An electron in a nanocrystal of tetrahedral symmetry with 16 facets

In nm, the crystal is cut out by x + y − z ≤ 7 and 2x + y + z ≤ 11, with their images under permutations of x, y and z and changes of two signs. Bound the lowest eigenvalue λ of the continuum −∇² with hard walls, and the confinement energy 38.1λ/m meV for an effective mass of m = 0.04 electron masses.

Bounds are rounded outwards (lower ones down, upper ones up). Gaps, percentages and energies in meV come from the printed bounds.

facet | copies | corners | area | distance from (0, 0, 0) | copies×area/distance
x + y − z = 7 | 4 | (18/5, −1/5, −18/5), (3/4, 3/4, −11/2), (−1/5, 18/5, −18/5), (3/4, 11/2, −3/4), (18/5, 18/5, 1/5), (11/2, 3/4, −3/4) | 361√3/20 | 7√3/3 | 1083/35
2x + y + z = 11 | 12 | (11/2, −3/4, 3/4), (11/2, 3/4, −3/4), (18/5, 18/5, 1/5), (11/4, 11/4, 11/4), (18/5, 1/5, 18/5) | 61√6/10 | 11√6/6 | 2196/55

The volume is 2527/15 + 1342/5 = 6553/15, and a ball of that volume has a lower level (Faber–Krahn), so λ ≥ 0.4454. A trial state that is constant on scaled copies of the surface gives λ ≤ π²Σ(area/distance)/(3×volume) ≈ π²×70.870/(3×436.87), at most 0.5337.

The section at height z or −z has the area S = 80 − 18z² for 0 ≤ z ≤ 1/5, 241/3 − 10z/3 − 29z²/3 for 1/5 ≤ z ≤ 3/4, 259/3 − 58z/3 + z² for 3/4 ≤ z ≤ 11/4, 46 + 10z − 13z²/3 for 11/4 ≤ z ≤ 18/5 and 154 − 50z + 4z² for 18/5 ≤ z ≤ 11/2. By Faber–Krahn in the plane it costs at least V = (2.4048255…)²π/S, so the lowest level of −f″ + Vf is a lower bound. With each slab's least V, integrate −f″ + Vf = 0.405f downwards from f(11/2) = 0:

down to z | largest S | V ≥ | −f′/f
5.25 | 1.750 | 10.3 | 4.79
5 | 4.000 | 4.54 | 2.73
4.75 | 6.750 | 2.69 | 1.98
4.5 | 10.00 | 1.81 | 1.57
4.25 | 13.75 | 1.32 | 1.29
4 | 18.00 | 1.00 | 1.09
3.75 | 22.75 | 0.798 | 0.936
3.5 | 27.92 | 0.650 | 0.809
3.25 | 32.73 | 0.555 | 0.704
3 | 37.00 | 0.491 | 0.617
2.75 | 40.73 | 0.446 | 0.544
2.5 | 44.25 | 0.410 | 0.480
2.25 | 47.90 | 0.379 | 0.423
2 | 51.67 | 0.351 | 0.370
1.75 | 55.563 | 0.326 | 0.320
1.5 | 59.58 | 0.304 | 0.273
1.25 | 63.73 | 0.285 | 0.228
1 | 68.00 | 0.267 | 0.183
0.75 | 72.40 | 0.250 | 0.137
0.5 | 76.25 | 0.238 | 0.092
0.25 | 78.90 | 0.230 | 0.047
0 | 80.00 | 0.227 | 0.0026

With no node and f still growing at the middle, λ ≥ 0.405. Among states even under x ↔ y and x ↔ −y, Liu's Crouzeix–Raviart bound (11172 faces) puts the first two levels above 0.433 and 0.817. Given the second, Lehmann–Goerisch turns each Ritz upper bound into a lower one, here with polynomials on 72 tetrahedra:

degree | functions | lower | upper | gap/upper | time
2 | 91 | 0.455 | 0.478 | 4.8% | 20 ms
3 | 312 | 0.46718 | 0.46796 | 0.17% | 30 ms
4 | 746 | 0.46755 | 0.46771 | 0.034% | 90 ms
6 | 2541 | 0.467641 | 0.467660 | 0.0041% | 0.4 s

With 0.467641 ≤ λ ≤ 0.467660, the energy is 445.428 to 445.447 meV, of which Faber–Krahn proves 95% and the slices 87%. The lowest level that is odd under x ↔ y lies in [0.94808, 0.94882], by the same method, so it is 457.60 to 458.33 meV higher.